Choosing moments to bound the energy of an acyclic C₁₀H₁₂ non-Kekulé diradical in the Pariser–Parr–Pople model

The molecule is C₁₀H₁₂, with the SMILES [CH2]C(=C)C=C([CH2])C(=C)C=C. Its 10 carbons, numbered in that order, have one π orbital each, and the nine bonds are 1–2–3, 4–5–6, 7–8, 9–10, 2–4, 5–7 and 7–9. The Hamiltonian is H = −t Σ hᵢⱼ + U Σ nᵢ↑nᵢ↓ + Σ Vᵢⱼ(nᵢ − 1)(nⱼ − 1), where hᵢⱼ = Σσ (c†ᵢσ cⱼσ + h.c.) hops along a bond. Here t = 2.4 eV and U = 11.26 eV. The geometry is idealized as flat, with bonds of 1.4 Å and 120° angles; 1–2–4–5, 2–4–5–7, 4–5–7–9 and 5–7–9–10 are trans. The last sum has each pair of atoms once. At r Å apart, Vᵢⱼ is Ohno's form U/√(1 + (Ur/14.4)²) rounded to 0.01 eV, which at the shortest distances gives 7.59 eV at 1.40 Å, 5.25 eV at 2.425 Å and 4.68 eV at 2.80 Å.

E₀ is the lowest energy of this finite lattice model with 10 π electrons. Which of 10 families of constraints raise a lower bound on it most?

Bounds are rounded outwards (lower ones down, upper ones up), and in the table of candidates, shares between 1.5% and 2% are rounded down. Unless stated otherwise, gaps and percentages come from the printed numbers.

The Hückel levels are ±5.149, ±4.066, ±2.646, ±1.339 and 0 (twice) eV, so 10 free electrons leave an open shell, with two in the two orbitals at 0 eV, at a total of −26.40 eV. With the interaction, the best determinant found, with Sᶻ = 1, gives E₀ ≤ −17.617 eV, and a Lanczos vector of spin 1 over 63,504 determinants gives E₀ ≤ −18.760 eV. Their difference, 1.143 eV, serves as the correlation energy.

A ground state makes the matrix ⟨A†B⟩ positive semidefinite for A, B in any list of operators, and has ⟨A†(Σnᵢ − 10)⟩ = 0, so the least ⟨H⟩ under these conditions is a lower bound. The first list has 1, cᵢσ, nᵢ, nᵢ↑nᵢ↓, cᵢ↑cᵢ↓, the spins Sᵢ and their adjoints. Averaging over spin rotations and particle–hole conjugation leaves 214 unknown moments, and the bound is −26.401 eV, which up to rounding is no better than dropping the interaction. No state has the optimal moments found. They make atom 7 empty, single and double with probabilities p₀ = 0.000, p₁ = 1.000 and p₂ = 0.000, for which Cauchy–Schwarz limits √(⟨h₅₇⟩² + ⟨h₇₈⟩² + ⟨h₇₉⟩²) to √(8p₁)(√p₀ + √p₂) = 0.00, yet they have √(0.720² + 1.669² + 0.831²) = 2.00.

At atom 2 the equations of motion are
  [c₂↑, H] = −2.4c₁↑ − 2.4c₃↑ − 2.4c₄↑ + 11.26n₂↓c₂↑ + φc₂↑,
  [n₂↓c₂↑, H] = 11.26n₂↓c₂↑ + φn₂↓c₂↑ − 2.4(n₂↓c₁↑ − S⁻₂c₁↓ + c†₁↓c₂↑c₂↓) − 2.4(n₂↓c₃↑ − S⁻₂c₃↓ + c†₃↓c₂↑c₂↓) − 2.4(n₂↓c₄↑ − S⁻₂c₄↓ + c†₄↓c₂↑c₂↓),
where φ = 7.59(n₁ − 1) + 7.59(n₃ − 1) + 7.59(n₄ − 1) + 5.25(n₅ − 1) + … is the potential of the other atoms.
They suggest some of these 10 candidates, each taken together with adjoints, spin-rotated images and i ↔ j:
- Hubbard operators: nᵢ↓cᵢ↑ on the 10 atoms
- spin-flip hops: c†ᵢ↑cⱼ↓ on the 9 bonds
- singlet pairs: cᵢ↑cⱼ↓ − cᵢ↓cⱼ↑ on the 9 bonds
- spin-dressed electrons: Sᶻᵢcⱼ↑ + S⁻ᵢcⱼ↓ on the 9 bonds
- pair-dressed holes: c†ⱼ↓cᵢ↑cᵢ↓ on the 9 bonds
- exchange operators: Sᵢ·Sⱼ on the 9 bonds
- assisted hops: Σσ (nᵢ,−σ − ½)c†ᵢσ cⱼσ on the 9 bonds
- distant spin dressings: Sᶻᵢcₖ↑ + S⁻ᵢcₖ↓ on the 11 pairs i, k two bonds apart
- distant pairs: cᵢσ cₖσ′ on the 11 pairs i, k two bonds apart
- three-site operators: the spin-½ parts of c†cc, one factor per atom, on the 11 connected triples

Each round tries every candidate left. The table gives the share of the remaining gap that it closes, and the best is kept. A row ends when its family is kept, and too large means over 3500 moments. We stop after six rounds. Figures for sets whose bounds aren't printed use unrounded values.

candidate | round 1 | round 2 | round 3 | round 4 | round 5 | round 6
Hubbard operators | 55%
spin-flip hops | 8% | 0% | 0.1% | 2% | <0.1% | 0%
singlet pairs | 34% | 0% | 7% | 4% | 6% | 4%
spin-dressed electrons | 0% | 20%
pair-dressed holes | 35% | 3% | 1% | 4% | 9% | too large
exchange operators | 0% | 0% | 0% | 1% | 0.2% | 0.2%
assisted hops | 33% | 1% | 11%
distant spin dressings | 0% | 19% | 4% | 7% | 10%
distant pairs | 0% | 0% | 1% | 1.9% | <0.1% | 0.1%
three-site operators | 0% | 2% | 10% | 20%

round | added | moments | largest block | seconds for the kept set | E₀ ≥ | gap/correlation energy
1 | Hubbard operators | 280 | 20 | 0.06 | −22.185 | 300%
2 | spin-dressed electrons | 485 | 38 | 0.2 | −21.490 | 239%
3 | assisted hops | 895 | 38 | 0.6 | −21.198 | 213%
4 | three-site operators | 2452 | 104 | 7.6 | −20.707 | 170%
5 | distant spin dressings | 3281 | 126 | 17 | −20.520 | 154%
6 | singlet pairs | 3288 | 126 | 20 | −20.455 | 148%

The spin-dressed electrons work together with the Hubbard operators: they raise the bound by under 0.001 eV in round 1, but by 0.695 eV in round 2. Once the Hubbard operators are in, the gain from pair-dressed holes falls from 2.693 eV to 0.105 eV. Leaving one family out of the final set multiplies its gap by 1.21 (Hubbard operators), 1.47 (spin-dressed electrons), 1.11 (assisted hops), 1.23 (three-site operators), 1.08 (distant spin dressings) and 1.04 (singlet pairs).

Here are some uncertified moments of the optima found, beside the trial state's. Spin correlations are left out where the energy needn't fix them yet.

moment | round 1 | round 2 | round 6 | trial state
⟨n₁↑n₁↓⟩ | 0.062 | 0.086 | 0.096 | 0.097
⟨n₂↑n₂↓⟩ | 0.211 | 0.212 | 0.215 | 0.204
⟨n₃↑n₃↓⟩ | 0.080 | 0.102 | 0.114 | 0.102
⟨n₄↑n₄↓⟩ | 0.148 | 0.164 | 0.170 | 0.147
⟨n₅↑n₅↓⟩ | 0.216 | 0.219 | 0.216 | 0.200
⟨n₆↑n₆↓⟩ | 0.108 | 0.134 | 0.132 | 0.128
⟨n₇↑n₇↓⟩ | 0.222 | 0.219 | 0.206 | 0.194
⟨h₁₂⟩ | 1.142 | 1.070 | 1.063 | 1.143
⟨h₂₃⟩ | 1.206 | 1.174 | 1.170 | 1.167
⟨h₂₄⟩ | 1.015 | 1.053 | 1.018 | 0.910
⟨h₄₅⟩ | 1.120 | 1.120 | 1.145 | 1.058
⟨h₅₆⟩ | 1.366 | 1.337 | 1.288 | 1.381
⟨h₅₇⟩ | 0.763 | 0.784 | 0.761 | 0.629
⟨h₇₈⟩ | 1.524 | 1.552 | 1.520 | 1.621
⟨S₁·S₂⟩ | – | −0.215 | −0.195 | −0.229
⟨S₂·S₃⟩ | – | −0.233 | −0.212 | −0.233
⟨S₂·S₄⟩ | – | −0.162 | −0.154 | −0.144
⟨S₄·S₅⟩ | – | −0.174 | −0.184 | −0.187
⟨S₅·S₆⟩ | – | −0.245 | −0.242 | −0.304
⟨S₅·S₇⟩ | – | −0.077 | −0.075 | −0.060

With the multipliers checked in interval arithmetic, the families kept give −20.455 ≤ E₀ ≤ −18.760 eV. For the plain Hubbard model on the same graph, in units of t, here is the bracket with the first list and Hubbard operators, and the share of it that one more family closes.

model | Hubbard, U = 1t | Hubbard, U = 2t | Hubbard, U = 4t
E₀ ≤ | −8.962 | −7.319 | −5.051
E₀ ≥ | −9.229 | −7.859 | −5.936
spin-flip hops | 0% | 0% | 0%
singlet pairs | 0% | 0% | 0%
spin-dressed electrons | 70% | 66% | 61%
pair-dressed holes | 12% | 10% | 8%
exchange operators | 0% | 0% | 0%
assisted hops | 0% | 0% | 0%
distant spin dressings | 60% | 49% | 37%
distant pairs | 0% | 0% | 0%
three-site operators | 12% | 14% | 14%